Rydberg blockade on a 24-site patch of the kagome lattice, at detuning Δ = 0

24 atoms sit on a triangular grid of spacing 1 (dots are empty):
 .   .   1   2   .   .
   3   .   4   .   5
 6   7   8   9  10  11
   .  12   .  13   .
14  15  16  17  18  19
  20   .  21   .  22
 .   .  23  24   .   .
A radius of 2.3 blockades 105 pairs. No such pair may be doubly excited. In units of half the Rabi frequency, H = −Σ σˣᵢ − Δk on the allowed configurations, where k counts excited atoms and Δ = 0. Bound the lowest energy E₀.

Bounds, including those on Hψ/ψ, ⟨k⟩ and the cliques' levels, are rounded outwards (lower ones down, upper ones up). Widths come from the printed bounds.

Keeping the blockade only inside the cliques {1,3,8}, {2,4,5,9,10}, {6,7,12,14,15}, {11,13,19}, {16,20,23}, {17,18,21,22,24} enlarges the space, which can only lower the energy. Each clique is then a superatom whose drive grows as √size, with lowest level −√5 > −2.237 and −√3 > −1.733, so E₀ ≥ −3×2.237 − 3×1.733 = −11.91.

Off-diagonal elements are ≤ 0, so E₀ ≥ min Hψ/ψ for any ψ > 0 (Barta). The N(k) configurations with k excitations leave at most F(k) atoms free to be excited. Take ψ = 0.5ᵏ. Then Hψ/ψ (last column) is lowest for an excited set that leaves the most free:
k | N | such a set | its free atoms | F | −k/0.5 − 0.5F ≥
0 | 1 | {} | {1…24} | 24 | −12
1 | 24 | {1} | {5,6,10…24} | 17 | −10.5
2 | 171 | {1,5} | {6,12,14…24} | 13 | −10.5
3 | 450 | {1,5,6} | {16…24} | 9 | −10.5
4 | 423 | {1,5,6,19} | {16,20,21,23,24} | 5 | −10.5
5 | 108 | {1,5,6,19,20} | {24} | 1 | −10.5
6 | 2 | {1,5,6,19,20,24} | {} | 0 | −12
So this ψ gives E₀ ≥ −12.00. From above, ψ = 0.4ᵏ weights the rows by N×0.16ᵏ, mostly k = 0 (8.8%), k = 1 (33.8%), k = 2 (38.6%), k = 3 (16.2%) and k = 4 (2.4%). The unrounded weights give ⟨k⟩ ≥ 1.699, so E₀ ≤ −(2/0.4)⟨k⟩ ≤ −8.49.

Now let ψ be any function of k. Barta gives E₀ ≥ −10.55 if every ratio r(k) = ψ(k+1)/ψ(k) has F(k)r(k) ≤ 10.55 − k/r(k−1). Rounding each down:
  r(0) = 10.55/24 → 0.4395
  r(1) = (10.55 − 1/0.4395)/17 → 0.4867
  r(2) = (10.55 − 2/0.4867)/13 → 0.4954
  r(3) = (10.55 − 3/0.4954)/9 → 0.4993
  r(4) = (10.55 − 4/0.4993)/5 → 0.5077
  r(5) = (10.55 − 5/0.5077)/1 → 0.7016
and finally 10.55 − 6/0.7016 ≈ 2.0 ≥ 0. This is a tridiagonal eigenproblem with squared off-diagonals (k+1)F(k) = 24, 34, 39, 36, 25, 6. Rayleigh's upper bound replaces F(k) by its mean (k+1)N(k+1)/N(k), giving 24, 2²×171/24 ≈ 28.5, 3²×450/171 ≈ 23.7, 4²×423/450 ≈ 15.0, 5²×108/423 ≈ 6.38, 6²×2/108 ≈ 0.667.

Or each excited atom brings its own factor:
atoms | neighbours | factor | true occupation ≈
1, 2, 3, 5, 6, 11, 14, 19, 20, 22, 23, 24 | 1: {2,3,4,7,8,9} | 0.55 | 0.13
4, 7, 10, 15, 18, 21 | 4: {1,2,3,5,7,8,9,10,12,13} | 0.37 | 0.04
8, 9, 12, 13, 16, 17 | 8: {1,2,3,4,6,7,9,10,12,13,15,16,17} | 0.37 | 0.03
Of the 1179 configurations, none is worse than the first of these three:
  none excited, all free: −12×0.55 − 12×0.37 ≥ −11.040
  {2,3,11,14,22,23} excited, none free: −6/0.55 ≥ −10.910
  {4,6,11,17,20} excited, none free: −2/0.37 − 3/0.55 ≥ −10.860
So E₀ ≥ −11.040, against −12.00 with one factor.

Barta's and Rayleigh's bounds, each optimized separately, with parameters counted after symmetry and widths relative to the 8.8243 that driving provably gains:
  ψ(k), from the two tridiagonal eigenvalues (6 parameters): [−10.5436, −8.5463], 23%
  a factor per excited atom (3 parameters): [−10.9545, −8.7710], 25%
  × a function of k (8 parameters): [−9.6768, −8.7863], 10%
  × a factor per free atom (11 parameters): [−8.9511, −8.8231], 1.5%
  × pair factors at distance 2 in the blockade graph (23 parameters): [−8.8723, −8.8240], 0.55%
  eigenvector (all 1179 configurations): [−8.8244, −8.8243]

Eigenvectors also give E₀ ≥ −8.3512 at Δ = −0.25 and −9.3397 at 0.25. By concavity in Δ, the ground state's ⟨k⟩ lies between 4(8.8243 − 8.3512) = 1.8924 and 4(9.3397 − 8.8243) = 2.0616.